Two-electron density-matrix bounds for MgCH₂ with Mg–C at 3.5 Å, (4e, 6o)

The model geometry is Cs, with these bond lengths in Å: Mg–C 2.06; each C–H 1.12. Angles: H1–C–H2 105°, H1–C–Mg 107°. From there Mg–C is set to 3.5 Å, the pieces moving rigidly. H is the Coulomb Hamiltonian of 4 electrons in the 6 natural orbitals of a ¹A′ CASSCF/cc-pVDZ solution, with 8 inner orbitals (6 a′, 2 a″) kept full. This finite model is defined by its integrals in double precision, and its lower bounds say nothing about the continuum.

Orbitals (Cs labels; main atomic weights; outer means beyond the valence shells):
1 (a′): on C; C 2p 48%, C 2s 42%
2 (a′): Mg 3s
3 (a′): σ(Mg–C); C 2p 69%, Mg 3p 26%
4 (a″): Mg 3p
5 (a′): σ*(Mg–C); Mg 3p 70%, C 2p 25%
6 (a′): outer C p

The determinant Φ with occupations |220000⟩ lies at −238.4899 hartree. E is H's lowest singlet eigenvalue, in millihartree (mEh) from there, and −E will be called the correlation energy. How closely does each positivity condition bound E, and what does it forbid?

Energy bounds are rounded outwards (lower ones down, upper ones up). The gaps and percentages that follow come from the printed numbers, and are rounded down where marked ≥.

⟨H⟩ is linear in the one- and two-electron density matrices (the moments), so its minimum under conditions that every state obeys is a lower bound, here certified in interval arithmetic. The minimizing moments are called the optimum. With annihilators a, occupations n = a†a and their total N, ⟨B†B⟩ ≥ 0 for any linear combination B of monomials aa (D), a†a† (Q) or a†a (G). For aaa (T1) or a†aa (T2), the three-electron terms cancel in ⟨B†B + BB†⟩ ≥ 0. The moments are spin-invariant, and obey the sum rules ⟨X(N − 4)⟩ = ⟨XS_z⟩ = 0 for X = 1 or a†a. So the 4 electrons form 3 singlet and 3 triplet pairs, and the 8 holes 10 and 18. The 237 distinct moments fill blocks of these sizes.
operators | A′ | A″
D, Q, spin 0 | 16 | 5
D, Q, spin 1 | 10 | 5
G, spin 0 | 26 | 10
G, spin 1 | 26 | 10
T1, spin 1/2 | 45 | 25
T1, spin 3/2 | 10 | 10
T2, spin 1/2 | 140 | 76
T2, spin 3/2 | 55 | 35

H couples Φ by V = 60 mEh to a function with occupations |200200⟩ that lies Δ = 343 above it, so those two alone reach about Δ/2 − √(V² + Δ²/4) = −10. Full CI (65 ¹A′ functions) gives a state Ψ with the leading weights |220000⟩ 0.896, |200200⟩ 0.025, |022000⟩ 0.016, |201010⟩ 0.011, |202000⟩ 0.0099, |021010⟩ 0.0095 and occupations 1.916, 1.870, 0.089, 0.059, 0.056, 0.011. Ψ proves E ≤ −53.5218 and is numerically exact, so a lower bound's gap to that is its own slack. Among cheaper upper bounds, CISD (31 functions) gives −50.9 and CISDT (53 functions) gives −51.0.

In the ladder, Pauli caps each spin orbital at one electron. An eigenvalue is the least value of a condition's mean square over B with coefficients of norm 1, and the last column has those below −10⁻⁵ of the next two conditions, at each optimum.
conditions | E ≥ | gap | gap over −E | seconds | eigenvalues
D | −678 | 624.4782 | 1167% | 0.05 | Q −1.0, G −2.0
D+Pauli | −678 | 624.4782 | 1167% | 0.05 | Q −1.0, G −2.0
DQ | −279 | 225.4782 | 421% | 0.06 | G −0.88, T1 −0.50
DG | −54.808 | 1.2862 | 2.4% | 0.09 | Q −0.017, T1 −0.018
DQG | −54.629 | 1.1072 | 2.1% | 0.1 | T1 −0.0066, T2 −0.013
DQG+T1 | −54.005 | 0.4832 | 0.90% | 0.2 | T2 −0.0033
DQG+T2 | −53.5279 | 0.0061 | 0.011% | 1 | –
DQG+T1+T2 | −53.5279 | 0.0061 | 0.011% | 1.1 | –

The D+Pauli optimum violates Q, for example on orbital 1 [on C]. For B = a†₁↑a†₁↓, B†B = (1−n₁↑)(1−n₁↓) = 1 − n₁↑ − n₁↓ + n₁↑n₁↓ has the mean 0.035 in Ψ, but −0.549 in that optimum. In all, Q closes 64% of the D+Pauli gap. Imposing this inequality alone gives E ≥ −574, or 26% of the gain from Q.

The DQ optimum violates G, for example on orbitals 1 [on C], 2 [Mg 3s], 3 [σ(Mg–C)] and 5 [σ*(Mg–C)]. Take B₁ = a†₃↑a₅↓ and B₂ = a†₁↑a₂↓.
rounded mean of | Ψ | DQ
B₁†B₁ = (1−n₃↑)n₅↓ = n₅↓ − n₃↑n₅↓ | 0.012 | 0.250
B₂†B₂ = (1−n₁↑)n₂↓ = n₂↓ − n₁↑n₂↓ | 0.033 | 0.241
B₁†B₂ = a†₅↓a₃↑a†₁↑a₂↓ = a†₁↑a†₅↓a₃↑a₂↓ | −0.004 | 0.384
In the last column the cross term's size exceeds the Cauchy–Schwarz limit √(0.250×0.241) = 0.245. For B = B₁ − B₂, ⟨B†B⟩ = 0.250 + 0.241 − 2×0.384 = −0.277, against 0.053 in Ψ. In all, G closes 99.5% of the DQ gap. Imposing this 2×2 block alone gains next to nothing. All of G on these 4 orbitals gives E ≥ −142.7, or 61% of the gain from G.

The DG optimum violates Q, for example on orbitals 1 [on C], 2 [Mg 3s], 3 [σ(Mg–C)] and 5 [σ*(Mg–C)]. Take B₁ = a†₅↑a†₅↓, B₂ = a†₃↑a†₃↓, B₃ = a†₂↑a†₂↓ and B₄ = a†₁↑a†₁↓.
rounded mean of | Ψ | DG
B₁†B₁ = (1−n₅↑)(1−n₅↓) = 1 − n₅↑ − n₅↓ + n₅↑n₅↓ | 0.9575 | 0.9600
B₂†B₂ = (1−n₃↑)(1−n₃↓) = 1 − n₃↑ − n₃↓ + n₃↑n₃↓ | 0.9409 | 0.9403
B₃†B₃ = (1−n₂↑)(1−n₂↓) = 1 − n₂↑ − n₂↓ + n₂↑n₂↓ | 0.0577 | 0.0593
B₄†B₄ = (1−n₁↑)(1−n₁↓) = 1 − n₁↑ − n₁↓ + n₁↑n₁↓ | 0.0349 | 0.0339
B₁†B₂ = a₅↓a₅↑a†₃↑a†₃↓ = a†₃↑a†₃↓a₅↓a₅↑ | 0.0154 | 0.0193
B₁†B₃ = a₅↓a₅↑a†₂↑a†₂↓ = a†₂↑a†₂↓a₅↓a₅↑ | −0.0932 | −0.1004
B₁†B₄ = a₅↓a₅↑a†₁↑a†₁↓ = a†₁↑a†₁↓a₅↓a₅↑ | −0.0541 | −0.0580
B₂†B₃ = a₃↓a₃↑a†₂↑a†₂↓ = a†₂↑a†₂↓a₃↓a₃↑ | −0.0962 | −0.1223
B₂†B₄ = a₃↓a₃↑a†₁↑a†₁↓ = a†₁↑a†₁↓a₃↓a₃↑ | −0.1266 | −0.1270
B₃†B₄ = a₂↓a₂↑a†₁↑a†₁↓ = a†₁↑a†₁↓a₂↓a₂↑ | 0.0087 | −0.0035
For B = B₁ + 2B₂ + 5B₃ + 8B₄, the last column gives ⟨B†B⟩ = 0.9600 + 4×0.9403 + 25×0.0593 + 64×0.0339 + 4×0.0193 − 10×0.1004 − 16×0.0580 − 20×0.1223 − 32×0.1270 − 80×0.0035 = −0.2715, against 1.3820 in Ψ. In all, Q closes 14% of the DG gap. Imposing this 4×4 block alone gains next to nothing. All of Q on these 4 orbitals gives E ≥ −54.797, or 6.1% of the gain from Q.

The DQG optimum violates T1, for example on orbitals 1 [on C], 2 [Mg 3s], 3 [σ(Mg–C)], 5 [σ*(Mg–C)] and 6 [outer C p]. Take B₁ = a₆↑a₅↓a₂↑, B₂ = a₆↑a₃↓a₂↑, B₃ = a₆↑a₅↓a₁↑ and B₄ = a₆↑a₃↓a₁↑ (braces are anticommutators).
rounded mean of | Ψ | DQG
{B₁†, B₁} = n₂↑n₅↓n₆↑ + (1−n₂↑)(1−n₅↓)(1−n₆↑) = 1 − n₂↑ − n₅↓ − n₆↑ + n₂↑n₅↓ + n₂↑n₆↑ + n₅↓n₆↑ | 0.04704 | 0.04692
{B₂†, B₂} = n₂↑n₃↓n₆↑ + (1−n₂↑)(1−n₃↓)(1−n₆↑) | 0.04316 | 0.03400
{B₃†, B₃} = n₁↑n₅↓n₆↑ + (1−n₁↑)(1−n₅↓)(1−n₆↑) | 0.02573 | 0.02502
{B₄†, B₄} = n₁↑n₃↓n₆↑ + (1−n₁↑)(1−n₃↓)(1−n₆↑) | 0.01246 | 0.01196
{B₁†, B₂} = [n₂↑n₆↑ − (1−n₂↑)(1−n₆↑)]a†₅↓a₃↓ = −(1 − n₂↑ − n₆↑)a†₅↓a₃↓ | 0.01336 | 0.00884
{B₁†, B₃} = [n₅↓n₆↑ − (1−n₅↓)(1−n₆↑)]a†₂↑a₁↑ = −(1 − n₅↓ − n₆↑)a†₂↑a₁↑ | 0.00166 | 0.00509
{B₁†, B₄} = [n₆↑ + (1−n₆↑)]a†₂↑a†₅↓a₃↓a₁↑ = a†₂↑a†₅↓a₃↓a₁↑ | −0.01066 | −0.01105
{B₂†, B₃} = [n₆↑ + (1−n₆↑)]a†₂↑a†₃↓a₅↓a₁↑ = a†₂↑a†₃↓a₅↓a₁↑ | −0.00434 | 0.00072
{B₂†, B₄} = [n₃↓n₆↑ − (1−n₃↓)(1−n₆↑)]a†₂↑a₁↑ = −(1 − n₃↓ − n₆↑)a†₂↑a₁↑ | −0.00941 | −0.00933
{B₃†, B₄} = [n₁↑n₆↑ − (1−n₁↑)(1−n₆↑)]a†₅↓a₃↓ = −(1 − n₁↑ − n₆↑)a†₅↓a₃↓ | −0.01401 | −0.01508
For B = B₁ + 2B₂ + 5B₃ + 9B₄, the last column gives ⟨B†B + BB†⟩ = 0.04692 + 4×0.03400 + 25×0.02502 + 81×0.01196 + 4×0.00884 + 10×0.00509 − 18×0.01105 + 20×0.00072 − 36×0.00933 − 90×0.01508 = −0.01414, against 0.06389 in Ψ. In all, T1 closes 56% of the DQG gap. Imposing this 4×4 block alone gives E ≥ −54.625, or 0.6% of the gain from T1. All of T1 on these 5 orbitals gives E ≥ −54.096, or 85% of that gain.

The DQG optimum violates T2, for example on orbitals 1 [on C], 2 [Mg 3s] and 3 [σ(Mg–C)]. Take B₁ = a†₃↓a₃↑a₁↑ and B₂ = a†₁↓a₂↑a₁↑.
rounded mean of | Ψ | DQG
{B₁†, B₁} = n₁↑n₃↑(1−n₃↓) + (1−n₁↑)(1−n₃↑)n₃↓ = n₃↓ + n₁↑n₃↑ − n₁↑n₃↓ − n₃↑n₃↓ | 0.0131 | 0.0107
{B₂†, B₂} = n₁↑(1−n₁↓)n₂↑ + (1−n₁↑)n₁↓(1−n₂↑) | 0.0008 | 0.0000
{B₁†, B₂} = [n₁↑ + (1−n₁↑)]a†₁↓a†₃↑a₃↓a₂↑ = a†₁↓a†₃↑a₃↓a₂↑ | 0.0023 | 0.0041
In the last column B₂ has a mean square of about zero, which by Cauchy–Schwarz leaves no room for such a cross term. For B = B₁ − 2B₂, ⟨B†B + BB†⟩ = 0.0107 + 4×0.0000 − 4×0.0041 = −0.0057, against 0.0071 in Ψ. In all, T2 closes 99.4% of the DQG gap. Imposing this 2×2 block alone gives E ≥ −54.577, or 4.7% of the gain from T2. All of T2 on these 3 orbitals gives E ≥ −54.444, or 17% of that gain.

The DQG+T1 optimum violates T2, for example on orbitals 1 [on C], 2 [Mg 3s], 3 [σ(Mg–C)] and 5 [σ*(Mg–C)]. Take B₁ = a†₃↓a₅↑a₁↑ and B₂ = a†₁↓a₂↑a₁↑.
rounded mean of | Ψ | DQG+T1
{B₁†, B₁} = n₁↑(1−n₃↓)n₅↑ + (1−n₁↑)n₃↓(1−n₅↑) = n₃↓ − n₁↑n₃↓ + n₁↑n₅↑ − n₃↓n₅↑ | 0.0266 | 0.0265
{B₂†, B₂} = n₁↑(1−n₁↓)n₂↑ + (1−n₁↑)n₁↓(1−n₂↑) | 0.0008 | 0.0009
{B₁†, B₂} = [n₁↑ + (1−n₁↑)]a†₁↓a†₅↑a₃↓a₂↑ = a†₁↓a†₅↑a₃↓a₂↑ | −0.0036 | −0.0059
In the last column the cross term's size exceeds the Cauchy–Schwarz limit √(0.0265×0.0009) = 0.0049. For B = B₁ + 4B₂, ⟨B†B + BB†⟩ = 0.0265 + 16×0.0009 − 8×0.0059 = −0.0063, against 0.0106 in Ψ. In all, T2 closes 99% of the DQG+T1 gap. Imposing this 2×2 block alone gives E ≥ −53.990, or 3.1% of the gain from T2. All of T2 on these 4 orbitals gives E ≥ −53.880, or 26% of that gain.

The optima's moments, here and above, are uncertified. In this selection, n with no arrow counts both spins, and S is an orbital's spin.
rounded mean of | Ψ | DQG+T1+T2 | DQG+T1 | DQG | DQ
n₁ | 1.916 | 1.916 | 1.915 | 1.913 | 0.996
n₂ | 1.870 | 1.870 | 1.868 | 1.866 | 0.983
n₃ | 0.089 | 0.089 | 0.092 | 0.094 | 0.941
n₄ | 0.059 | 0.059 | 0.059 | 0.059 | 0.389
n₅ | 0.056 | 0.056 | 0.055 | 0.057 | 0.659
n₆ | 0.011 | 0.011 | 0.011 | 0.011 | 0.032
a†₄↑a†₄↓a₂↓a₂↑ | −0.157 | −0.157 | −0.156 | −0.155 | 0.001
a†₃↑a†₃↓a₁↓a₁↑ | −0.127 | −0.127 | −0.125 | −0.125 | −0.061
a†₃↑a†₃↓a₂↓a₂↑ | −0.096 | −0.096 | −0.102 | −0.120 | 0.022
S₃·S₅ | −0.021 | −0.021 | −0.021 | −0.018 | 0.063
S₁·S₂ | −0.010 | −0.010 | −0.009 | −0.007 | −0.064

So −53.5279 ≤ E ≤ −53.5218. CISD provably holds at least 50.9/54.629 ≥ 93.1% of the correlation energy by DQG, and 50.9/53.5279 ≥ 95.0% by DQG+T1+T2.